Ranking 5 shapes of H₅⁴⁺

Shape I: Sites 1–5 are fixed at (0,0,2), (1,1,1), (2,2,0), (2,2,2) and (3,3,3), in units of 1.4/√3.
Shape II: Sites 1–5 are fixed at (0,0,0), (0,1,1), (0,2,0), (1,1,2) and (2,2,2), in units of 1.4/√2.
Shape III: Sites 1–5 are fixed at (0,0,0), (1,1,0), (1,2,1), (2,2,2) and (3,3,2), in units of 1.4/√2.
Shape IV: Sites 1–5 are fixed in the xy plane at (0,1), (2,1), (3,0), (4,1) and (6,1), with x in units of 0.7 and y in units of 0.7√3.
Shape V: Sites 1–5 are fixed at (0,0,0), (1,1,1), (2,2,0), (3,3,1) and (4,4,0), in units of 1.4/√3.
Each site holds a proton. An electron in ℝ³ has H = −½Δ − Σ Zᵢ/rᵢ in atomic units, Zᵢ being the 5 charges and rᵢ its distances to them. How do I, II, III, IV and V rank by the ground energy E, and by E + U with the nuclear repulsion U?

Bounds are rounded outwards (lower ones down, upper ones up). Differences and the percentage come from the printed bounds.

First, each one's point group, its repulsion, and the upper bound from an atomic orbital exp(−Zᵢrᵢ) on the best site:
I (Cs): U = 4/1.4 + 1/√(7.84/3) + 1/√(15.68/3) + 1/√(21.56/3) + 2/2.8 + 1/√(37.24/3) is in [5.284278, 5.284279]. Site 4 feels the potential 2/1.4 + 1/1.62 + 1/2.29 ≈ 2.48, and gives E ≤ −2.69.
II (C₁): U = 4/1.4 + 1/√3.92 + 3/√5.88 + 1/2.8 + 1/√11.76 is in [5.248147, 5.248148]. Site 2 feels the potential 3/1.4 + 1/2.42 ≈ 2.56, and gives E ≤ −2.73.
III (C₂): U = 4/1.4 + 3/√5.88 + 2/√11.76 + 1/√21.56 is in [4.892899, 4.892900]. Site 3 feels the potential 2/1.4 + 2/2.42 ≈ 2.26, and gives E ≤ −2.52.
IV (C₂v): U = 5/1.4 + 2/√5.88 + 2/2.8 + 1/4.2 is in [5.348595, 5.348596]. Site 2 feels the potential 3/1.4 + 1/2.8 ≈ 2.50, and gives E ≤ −2.68.
V (C₂v): U = 4/1.4 + 3/√(15.68/3) + 2/√(37.24/3) + 1/√(62.72/3) is in [4.955730, 4.955731]. Site 3 feels the potential 2/1.4 + 2/2.29 ≈ 2.30, and gives E ≤ −2.56.

By Lieb's monotonicity theorem, E can't fall if none of the 10 distances shrinks.
E(IV) ≤ E(III): going from one to the other stretches R₁₄ from 2.8 to 3.43, R₁₅ from 4.2 to 4.64, R₂₄ from 1.4 to 2.42 and R₂₅ from 2.8 to 3.43.

Write E = −k²/2. Relative to −½Δ + k²/2, each k/rᵢ has the eigenvalue 1/n on the nth shell of Sturmians (hydrogen orbitals with exponent k) about its site. Raising these to 1/(N+1) past shell N can only strengthen the attraction, and dropping them only weaken it, so finite matrices enclose E (Birman–Schwinger). The table has these enclosures, and how many of the 10 pairs they order.
N | I | II | III | IV | V | by E | by E+U | time
2 | [−3.41, −2.21] | [−3.37, −2.19] | [−3.29, −1.98] | [−3.46, −2.25] | [−3.31, −2.01] | 0 | 0 | 0.1 s
4 | [−3.10, −2.95] | [−3.07, −2.93] | [−2.88, −2.65] | [−3.14, −2.95] | [−2.91, −2.69] | 6 | 0 | 0.2 s
6 | [−3.077, −3.048] | [−3.041, −3.012] | [−2.838, −2.792] | [−3.106, −3.073] | [−2.873, −2.827] | 8 | 8 | 0.3 s
9 | [−3.0705, −3.0617] | [−3.0340, −3.0255] | [−2.829, −2.816] | [−3.0990, −3.0895] | [−2.864, −2.851] | 10 | 9 | 2.3 s

N = 9 leaves open I/II in E + U. The ground state is invariant under its point group, and the same shells give a floor ρ under the second invariant level. So an invariant Gaussian trial function with variance σ² has Temple's E ≥ ⟨H⟩ − σ²/(ρ − ⟨H⟩).
I: 410 functions (18 s) give E ≤ ⟨H⟩ ≤ −3.0672646 and σ² ≤ 4.90×10⁻⁵; with ρ = −2.34, E(I) ≥ −3.0672646 − 4.90×10⁻⁵/0.7272646 ≥ −3.067332.
II: 565 functions (16 s) give E ≤ ⟨H⟩ ≤ −3.0308299 and σ² ≤ 6.37×10⁻⁵; with ρ = −2.39, E(II) ≥ −3.0308299 − 6.37×10⁻⁵/0.6408299 ≥ −3.030930.

With the best bounds above, the differences in E are I − IV in [0.0221, 0.0318], II − I in [0.03633, 0.03651], V − II in [0.166, 0.180] and III − V in [0.022, 0.048]. So IV < I < II < V < III. The widest enclosure is 5.0% of the least difference between IV and III, 0.2605. The single orbitals wrongly put II below I, I below IV and II below IV. The differences in E + U are V − III in [0.014, 0.041], I − V in [0.112, 0.126], II − I in [0.00020, 0.00038] and IV − II in [0.0322, 0.0419]. So III < V < I < II < IV. I beats II although its nuclei repel more.